Matching powers in a factorization for a three-term power-law potential on the half-line

(a) A particle on the half-line x > 0, with ψ(0) = 0, has H = −d²/dx² + V with V = x² + 3x − 2/x (ħ²/2m = 1). E₀ is its lowest energy. Choose the factorization so as to cancel as much of V as possible. Does it give E₀ exactly?
(b) As in (a), with V = 4x² + 6x − 2/x.
(c) As in (a), with V = 9x² + 9x − 2/x.

Bounds are rounded outwards (lower ones down, upper ones up). Gaps and percentages come from the rounded numbers as printed.

(a) Writing ψ = xf(x) makes f a radial function in 3 dimensions, with ∇²f = f″ + 2f′/x and weight x².

For real W(x), integrating ‖f′ + Wf‖² by parts gives H = A†A + U, with A = d/dx + W and U = V + div W − W², where div W = W′ + 2W/x (it is enough to treat f that vanish near x = 0). As A†A ≥ 0, E₀ ≥ inf U, and a number lies under U if the difference can be written with no negative term. Take W = ax + b, and cancel the coefficients in U of
  x²: 1 − a² = 0, take a = 1
  x: 3 − 2ab = 3 − 2b = 0, so b = 3/2

With W = x + 3/2,
  div W = 3 + 3/x and W² = x² + 3x + 9/4
  U = 3/4 + 1/x
  x(U − 3/4) = 1 ≥ 0
so E₀ ≥ 3/4 = 0.75, though not with equality, as U isn't constant.

It pays to cancel less. For W = 5/3,
  div W = 10/(3x) and W² = 25/9
  U = x² + 3x − 25/9 + 4/(3x)
  x(U − 19/12) = x³ + 3x² − 157x/36 + 4/3 = x(x − 1/2)² + 4(x − 83/144)² + 23/5184 ≥ 0
so E₀ ≥ 19/12 > 1.583.

Upper bound. The mean energy of any trial state is at least E₀. The state f = e^(−a²x²/2) has ⟨xⁿ⁺²⟩/⟨xⁿ⟩ = (n + 3)/(2a²) and ⟨x⟩ = 2/(√π·a), and kinetic energy 3a²/2. So ⟨H⟩ = 3a²/2 + 3/(2a²) + 6/(√π·a) − 4a/√π, which has a minimum near a = 1.52, and a = 3/2 gives E₀ ≤ 27/8 + 2/3 + 4/√π − 6/√π = 97/24 − 2/√π < 2.914.

A more flexible state does better. Take f = (1 + 3x)φ with φ = e^(−3x), so that f′/φ = −9x. Averaging over the normalized φ², ⟨xⁿ⁺¹⟩/⟨xⁿ⟩ = (n + 3)/6, so ⟨1/x⟩ = 3, ⟨x⟩ = 1/2, ⟨x²⟩ = 1/3, ⟨x³⟩ = 5/18 and ⟨x⁴⟩ = 5/18. Then
  norm = ⟨9x² + 6x + 1⟩ = 3 + 3 + 1 = 7
  kinetic = ⟨81x²⟩ = 27
  potential = ⟨9x⁴ + 33x³ + 19x² − 15x − 12 − 2/x⟩ = 5/2 + 55/6 + 19/3 − 15/2 − 12 − 6 = −15/2
and E₀ ≤ (27 − 15/2)/7 = 39/14 < 2.786.

So 1.583 ≤ E₀ ≤ 2.786, a gap of 33% of the kinetic energy (3.62). Numerically (uncertified) E₀ ≈ 2.7500. On the same scale the lower bounds 0.750 and 1.583 miss it by 55% and 32%, and the upper bounds 2.914 and 2.786 by 4.5% and 0.99%.

(b) Take W = ax + b, and cancel the coefficients in U of
  x²: 4 − a² = 0, take a = 2
  x: 6 − 2ab = 6 − 4b = 0, so b = 3/2

With W = 2x + 3/2,
  div W = 6 + 3/x and W² = 4x² + 6x + 9/4
  U = 15/4 + 1/x
  x(U − 15/4) = 1 ≥ 0
so E₀ ≥ 15/4 = 3.75, though not with equality, as U isn't constant.

It pays to cancel less. For W = 2x + 6/5,
  div W = 6 + 12/(5x) and W² = 4x² + 24x/5 + 36/25
  U = 6x/5 + 114/25 + 2/(5x)
  x(U − 297/50) = 6x²/5 − 69x/50 + 2/5 = (6/5)(x − 23/40)² + 13/4000 ≥ 0
so E₀ ≥ 297/50 = 5.94.

Upper bound. The state f = e^(−a²x²/2) has ⟨xⁿ⁺²⟩/⟨xⁿ⟩ = (n + 3)/(2a²) and ⟨x⟩ = 2/(√π·a), and kinetic energy 3a²/2. So ⟨H⟩ = 3a²/2 + 6/a² + 12/(√π·a) − 4a/√π, which has a minimum near a = 1.92, and a = 2 gives E₀ ≤ 6 + 3/2 + 6/√π − 8/√π = 15/2 − 2/√π < 6.38.

A more flexible state does better. Take f = (1 + 6x)φ with φ = e^(−4x), so that f′/φ = 2 − 24x. Averaging over the normalized φ², ⟨xⁿ⁺¹⟩/⟨xⁿ⟩ = (n + 3)/8, so ⟨1/x⟩ = 4, ⟨x⟩ = 3/8, ⟨x²⟩ = 3/16, ⟨x³⟩ = 15/128 and ⟨x⁴⟩ = 45/512. Then
  norm = ⟨36x² + 12x + 1⟩ = 27/4 + 9/2 + 1 = 49/4
  kinetic = ⟨576x² − 96x + 4⟩ = 108 − 36 + 4 = 76
  potential = ⟨144x⁴ + 264x³ + 76x² − 66x − 24 − 2/x⟩ = 405/32 + 495/16 + 57/4 − 99/4 − 24 − 8 = 35/32
and E₀ ≤ (76 + 35/32)/(49/4) = 2467/392 < 6.30.

So 5.94 ≤ E₀ ≤ 6.30, a gap of 6.3% of the kinetic energy (5.69). Numerically (uncertified) E₀ ≈ 6.185. On the same scale the lower bounds 3.75 and 5.94 miss it by 43% and 4.3%, and the upper bounds 6.38 and 6.30 by 3.4% and 2.0%.

(c) Take W = ax + b, and cancel the coefficients in U of
  x²: 9 − a² = 0, take a = 3
  x: 9 − 2ab = 9 − 6b = 0, so b = 3/2

With W = 3x + 3/2,
  div W = 9 + 3/x and W² = 9x² + 9x + 9/4
  U = 27/4 + 1/x
  x(U − 27/4) = 1 ≥ 0
so E₀ ≥ 27/4 = 6.75, though not with equality, as U isn't constant.

It pays to cancel less. For W = 3x + 5/4,
  div W = 9 + 5/(2x) and W² = 9x² + 15x/2 + 25/16
  U = 3x/2 + 119/16 + 1/(2x)
  x(U − 73/8) = 3x²/2 − 27x/16 + 1/2 = (3/2)(x − 9/16)² + 13/512 ≥ 0
so E₀ ≥ 73/8 > 9.12.

Upper bound. The state f = e^(−a²x²/2) has ⟨xⁿ⁺²⟩/⟨xⁿ⟩ = (n + 3)/(2a²) and ⟨x⟩ = 2/(√π·a), and kinetic energy 3a²/2. So ⟨H⟩ = 3a²/2 + 27/(2a²) + 18/(√π·a) − 4a/√π, which has a minimum near a = 2.24, and a = 7/3 gives E₀ ≤ 49/6 + 243/98 + 54/(7√π) − 28/(3√π) < 9.74.

So 9.12 ≤ E₀ ≤ 9.74, a gap of 8.1% of the kinetic energy (7.63). Numerically (uncertified) E₀ ≈ 9.528. On the same scale the lower bounds 6.75 and 9.12 miss it by 36% and 5.3%, and the upper by 2.8%.